Jaynes–Cummings–Hubbard model on the square bilayer at filling 1/2

Each site of the infinite square bilayer (one layer directly above the other) holds any number of photons a, and one two-level atom with lowering operator σ, so that n = a†a + σ†σ counts excitations. A site has 4 in-plane bonds and 1 interlayer bond.
H = −Σ_in-plane K_ij − ½ Σ_interlayer K_ij + Σ u_i, with K_ij = a_i†a_j + h.c. and u = −30(a†σ + σ†a).
Bound e, the lowest energy per site at mean density ⟨n⟩ = 1/2.

Bounds and percentage ranges are rounded outwards (lower ends down, upper ends up). Gaps and other percentages come from the printed numbers.

Anderson's bound writes H as a sum of overlapping cluster Hamiltonians h, each at least its lowest level. A chemical potential handles the density: replacing u by v = u + 30n shifts e by 15. Each h conserves N = Σ n, so small N can be diagonalized (levels at or near the minimum are rounded down, to certified floors). For the tail of large N, h is bounded by a sum of one-site floors, since ±K_ij ≤ n_i + n_j, and a tangent to the lower polariton, −30√n, gives u ≥ −67/4 − (900/67)n.
An in-plane bond has h = −K₁₂ + (2/9)(v₁ + v₂). On |σ, σ⟩, |a, σ⟩, |a, a⟩, |aσ, 0⟩, |a², 0⟩ (symmetrized) it is [40/3, −(20/3)√2, 0, 0, 0; −(20/3)√2, 40/3, −(20/3)√2, −1, 0; 0, −(20/3)√2, 40/3, 0, −2; 0, −1, 0, 40/3, −(20/3)√2; 0, 0, −2, −(20/3)√2, 40/3]. For N = 0…2 the lowest levels are 0, −0.5188, −0.351. For whole n the floor is (539/201)n − 67/18 ≥ 2.6n − 67/18 on each end, so h ≥ 2.6N − 67/9, which is at least 0.3555 from N = 3 on.
An interlayer bond has 1/2 times the h of an in-plane bond.
So e ≥ −15 + 2 × (−0.5188) + 1/2 × (−0.2594) ≥ −16.168.

Trial states bound e from above. The best Gutzwiller product of one-site states that was found has probabilities P(0), P(1), … ≈ 0.507, 0.486, 0.007, <0.001, … with |⟨a⟩| = 0.43 and |⟨σ⟩| = 0.37. From its unrounded amplitudes, on-site energy −14.854 and hopping −0.84 give e ≤ −15.694. Products of clusters of 2 sites, holding 1/4 of the in-plane bonds, give −15.703. Those of 4 sites, holding 1/2 of the in-plane bonds, give −15.712.

In the table, a cluster's bonds first have equal weights within a class, each with its share of its ends. Then each u, n and bond gets its own weight. The chemical potential is optimized for every entry. Sectors up to the listed N (lower for a row's smaller clusters) are certified one by one, on symmetric states, which hold the lowest level by Perron–Frobenius. A star is all the bonds at one site. An asterisk means that the tail's floor is reached, so a higher N could do better. Gaps from the reweighted bounds to −15.712 are relative to T = 0.854, the size of the hopping energy in the cluster product.
clusters | sites | N ≤ | states in the largest sector | e ≥ (equal) | e ≥ (reweighted) | gap | seconds
bonds | 2, 2 | 18 | 37 | −16.168 | −16.168 | 53% | 0.1
pairs of adjacent bonds of one class + interlayer bonds | 3, 2 | 5 | 56 | −15.948 | −15.946 | 27% | 0.2
4-rings | 4, 4 | 6 | 161 | −15.933 | −15.916 | 24% | 0.3
stars | 6 | 18 | 63555 | −16.903* | −15.829* | 14% | 26

For the stars, leaving the weights of n or of u unoptimized gives −15.932 or −15.860. With all weights free, also making equivalent sites agree on every P(n) up to n = 4 gives −15.828. Thus −15.828 ≤ e ≤ −15.712, and the Gutzwiller bound is too high by 2.1% to 16% of T.

With the hopping scaled by s, using reweighted 4-rings:
s | e ≥ | Gutzwiller e ≤
1/4 | −15.207 | −15.148
1/2 | −15.429 | −15.312
3/4 | −15.666 | −15.494
5/4 | −16.179 | −15.914
3/2 | −16.453 | −16.153
2 | −17.036 | −16.683
As e is concave in s, the true hopping energy at s = 1 is at least (−17.036 + 15.712)/1 = −1.324 and at most (−15.712 + 15.207)/0.75 < −0.673.